Ground state of 7 logarithmic charges on the interval (0, 1) beside 2 fixed charges

7 classical unit charges move on the interval (0, 1), with the pair energy −ln|x − x′|. Each also has the energy U(x) = −(3/2) ln|x| − (3/2) ln|x − 1|, from a charge 3/2 fixed at 0 and a charge 3/2 fixed at 1. Find the lowest energy E₀, and how close small clusters come to it from below.

Bounds are rounded outwards (lower ones down, upper ones up). Gaps come from the printed bounds.

With the order fixed, every term is convex, so the energy lies above its tangent plane and a stationary point is that sector's minimum. Following Stieltjes, let y = Π(x − x_i). The force on x_i from the other mobile charges is y″/(2y′), and must equal U′ = −(3/2)/x − (3/2)/(x − 1). So (x² − x)y″ + (6x − 3)y′ vanishes at all 7 zeros of y, and is a multiple of y. The leading power fixes the factor as 84.

The operator acts as x ↦ 6x − 3, x² ↦ 14x² − 8x, x³ ↦ 24x³ − 15x², x⁴ ↦ 36x⁴ − 24x³, x⁵ ↦ 50x⁵ − 35x⁴, x⁶ ↦ 66x⁶ − 48x⁵, x⁷ ↦ 84x⁷ − 63x⁶. Matching powers from the top, each coefficient is the one before times −7/2, −24/17, −35/48, −2/5, −3/14, −4/39, −1/28, so y is proportional to the shifted Jacobi polynomial 884x⁷ − 3094x⁶ + 4368x⁵ − 3185x⁴ + 1274x³ − 273x² + 28x − 1, with zeros at 0.072, 0.186, 0.334, 0.5, 0.666, 0.814, 0.928.

The energy needs only symmetric functions. The discriminant Π(x_i − x_j)² is 2⁻¹⁶·7⁷·13⁻⁷·17⁻¹¹, while |y(0)| = 2⁻²·13⁻¹·17⁻¹ and |y(1)| = 2⁻²·13⁻¹·17⁻¹. So
E₀ = 14 ln 2 − 3.5 ln 7 + 6.5 ln 13 + 8.5 ln 17,
which lies between 43.647859 and 43.647860.

Cluster bounds, for comparison. Averaging over all subsets of m charges, E is 42/(m(m − 1)) times the mean energy of a subset in the weaker field tU, with t = (m − 1)/6. The same equation gives a subset's minimum. The last column is the gap per pair, relative to the unit coupling.
m | t | polynomial | best positions | minimum | factor | lower bound | gap
2 | 1/6 | 8x² − 8x + 1 | 0.146, 0.854 | 1.38629 | 21 | 29.112 | 69%
3 | 1/3 | 20x³ − 30x² + 12x − 1 | 0.113, 0.5, 0.887 | 5.14827 | 7 | 36.037 | 36%
4 | 1/2 | 256x⁴ − 512x³ + 336x² − 80x + 5 | 0.095, 0.345, 0.655, 0.905 | 11.22564 | 7/2 | 39.289 | 21%
5 | 2/3 | 132x⁵ − 330x⁴ + 300x³ − 120x² + 20x − 1 | 0.085, 0.266, 0.5, 0.734, 0.915 | 19.65376 | 21/10 | 41.272 | 11%
6 | 5/6 | 7168x⁶ − 21504x⁵ + 24960x⁴ − 14080x³ + 3960x² − 504x + 21 | 0.078, 0.218, 0.401, 0.599, 0.782, 0.922 | 30.45586 | 7/5 | 42.638 | 4.8%